Critical couplings of the tail 1/r⁶ + 1/r⁷ outside a hard core in four dimensions, from Birman–Schwinger traces

In the continuum in four dimensions, H = −∇² − g v(r) (ħ = 1, mass ½), with v(r) = 1/r⁶ + 1/r⁷ outside a hard core at r = 1, where the wavefunction vanishes. Bound states with ℓ = 0 appear at couplings g₁ < g₂ < …. Bound the first two from the sums Tₙ = Σⱼ gⱼ⁻ⁿ, then repeat for ℓ = 1 and for ℓ = 2.

Bounds are rounded outwards (lower ones down, upper ones up). Percentages come from the printed numbers.

At zero energy the decaying radial function is f/r², with f″ − f′/r = −g v f and f(∞) = 1. It fits the core when the Jost function D(g) = f(1) vanishes. In f = Σ(−g)ⁿfₙ, with f₀ = 1, the step from v fₙ to fₙ₊₁ turns r^(−p) into r^(2−p)/((p − 2)p). With D = Σ(−g)ⁿdₙ:

v f₀ = 1/r⁶ + 1/r⁷
f₁ = 1/(24r⁴) + 1/(35r⁵)
d₁ = 1/24 + 1/35 = 59/840 ≈ 0.07023810
v f₁ = 1/(24r¹⁰) + 59/(840r¹¹) + 1/(35r¹²)
f₂ = 1/(1920r⁸) + 59/(83160r⁹) + 1/(4200r¹⁰)
d₂ = 1/1920 + 59/83160 + 1/4200 = 9769/6652800 ≈ 0.001468404
d₃ ≈ 0.00001457341, d₄ ≈ 8.423673×10⁻⁸, d₅ ≈ 3.183954×10⁻¹⁰, d₆ ≈ 8.480615×10⁻¹³

Decimals are shown rounded, and later steps use unrounded values. D is the determinant Π(1 − g/gⱼ) of a positive kernel, so T₁ = d₁, T₂ = d₁T₁ − 2d₂, and so on by Newton's identities:

T₂ = 3481/705600 − 9769/3326400 = 4649/2328480 ≈ 0.001996581
T₃ = 274291/1955923200 − 576371/5588352000 + 17998537/411675264000 ≈ 0.00008081839
T₄ ≈ 5.676530×10⁻⁶ − 2.931789×10⁻⁶ + 1.023609×10⁻⁶ − 3.369469×10⁻⁷ ≈ 3.431403×10⁻⁶
T₅ ≈ 1.471135×10⁻⁷, T₆ ≈ 6.321172×10⁻⁹

Positivity means Tₙ^(−1/n) < g₁ < Tₙ₋₁/Tₙ. By Bonferroni's inequalities, the first zero of D cut off at order n is a lower bound for odd n and an upper one for even n. A validated node count gives 23.256809 < g₁ < 23.256810, and brackets give each printed bound's relative error, from the middle of that interval.

n | Tₙ^(−1/n) | Tₙ₋₁/Tₙ | zero at order n
1 | 14.2 (39%) | none | 14.2 (39%)
2 | 22.37 (3.8%) | 35.2 (51%) | none
3 | 23.12 (0.59%) | 24.8 (6.6%) | 22.38 (3.8%)
4 | 23.234 (0.098%) | 23.56 (1.3%) | 23.353 (0.41%)
5 | 23.2524 (0.019%) | 23.325 (0.29%) | 23.2509 (0.025%)
6 | 23.25593 (0.0038%) | 23.274 (0.074%) | 23.25709 (0.0012%)

Four traces also define a 2×2 Ritz problem, (T₁ − gT₂)(T₃ − gT₄) = (T₂ − gT₃)², or g² − 249.3395g + 5290.734 = 0. Its roots G₁ ≈ 23.4185 and G₂ ≈ 225.92 give g₁ ≤ 23.42, 1.9 times closer than T₃/T₄, and g₂ ≤ 226. Taking G₂⁻⁴ ≈ 3.84×10⁻¹⁰ out of T₄ raises that trace's bound from 23.23443 to g₁ ≥ 23.23508, which removes 2.9% of its error. Taking G₁⁻² ≈ 0.0018234 out of T₂ gives g₂ ≥ 75.9, which is 20% below the node count's g₂ ≈ 94.306.

For ℓ = 1, the divisor is (p − 2)(p + 2):
v f₀ = 1/r⁶ + 1/r⁷
f₁ = 1/(32r⁴) + 1/(45r⁵)
d₁ = 1/32 + 1/45 = 77/1440 ≈ 0.05347222
v f₁ = 1/(32r¹⁰) + 77/(1440r¹¹) + 1/(45r¹²)
f₂ = 1/(3072r⁸) + 77/(168480r⁹) + 1/(6300r¹⁰)
d₂ = 1/3072 + 77/168480 + 1/6300 = 177617/188697600 ≈ 0.0009412785
d₃ ≈ 8.236795×10⁻⁶, d₄ ≈ 4.310435×10⁻⁸
T₂ = 5929/2073600 − 177617/94348800 = 12287/12579840 ≈ 0.0009767215
T₃ ≈ 0.00005222747 − 0.00005033225 + 0.00002471038 ≈ 0.00002660560
T₄ ≈ 1.42266043×10⁻⁶ − 9.1936697×10⁻⁷ + 4.4043972×10⁻⁷ − 1.7241738×10⁻⁷ ≈ 7.713158×10⁻⁷
Then g² − 335.3130g + 10299.91 = 0, so 33.744 ≤ g₁ ≤ 34.21 and, from T₂, 90 ≤ g₂ ≤ 302.

For ℓ = 2, the divisor is (p − 2)(p + 4):
v f₀ = 1/r⁶ + 1/r⁷
f₁ = 1/(40r⁴) + 1/(55r⁵)
d₁ = 1/40 + 1/55 = 19/440 ≈ 0.04318182
v f₁ = 1/(40r¹⁰) + 19/(440r¹¹) + 1/(55r¹²)
f₂ = 1/(4480r⁸) + 19/(59400r⁹) + 1/(8800r¹⁰)
d₂ = 1/4480 + 19/59400 + 1/8800 = 4369/6652800 ≈ 0.0006567160
d₃ ≈ 5.141073×10⁻⁶, d₄ ≈ 2.458811×10⁻⁸
T₂ = 361/193600 − 4369/3326400 = 2017/3659040 ≈ 0.0005512375
T₃ = 38323/1609977600 − 83011/2927232000 + 337921/21909888000 ≈ 0.00001086847
T₄ ≈ 4.693201×10⁻⁷ − 3.620065×10⁻⁷ + 2.220009×10⁻⁷ − 9.835244×10⁻⁸ ≈ 2.309621×10⁻⁷
Then g² − 433.2584g + 18001.29 = 0, so 45.61 ≤ g₁ ≤ 46.56 and, from T₂, 105 ≤ g₂ ≤ 387.

In these two cases node counts give g₁ ≈ 33.808 and 45.758, and g₂ ≈ 116.04 and 139.17, so g₂/g₁ goes from 4.05 to 3.43 and 3.04. Bargmann's 1/T₁ now falls short of g₁ by 45% and 49%, and T₂^(−1/2) by 5.4% and 6.9%. Since 46.56 < 75.9, the first ℓ = 2 level binds before the second ℓ = 0 level.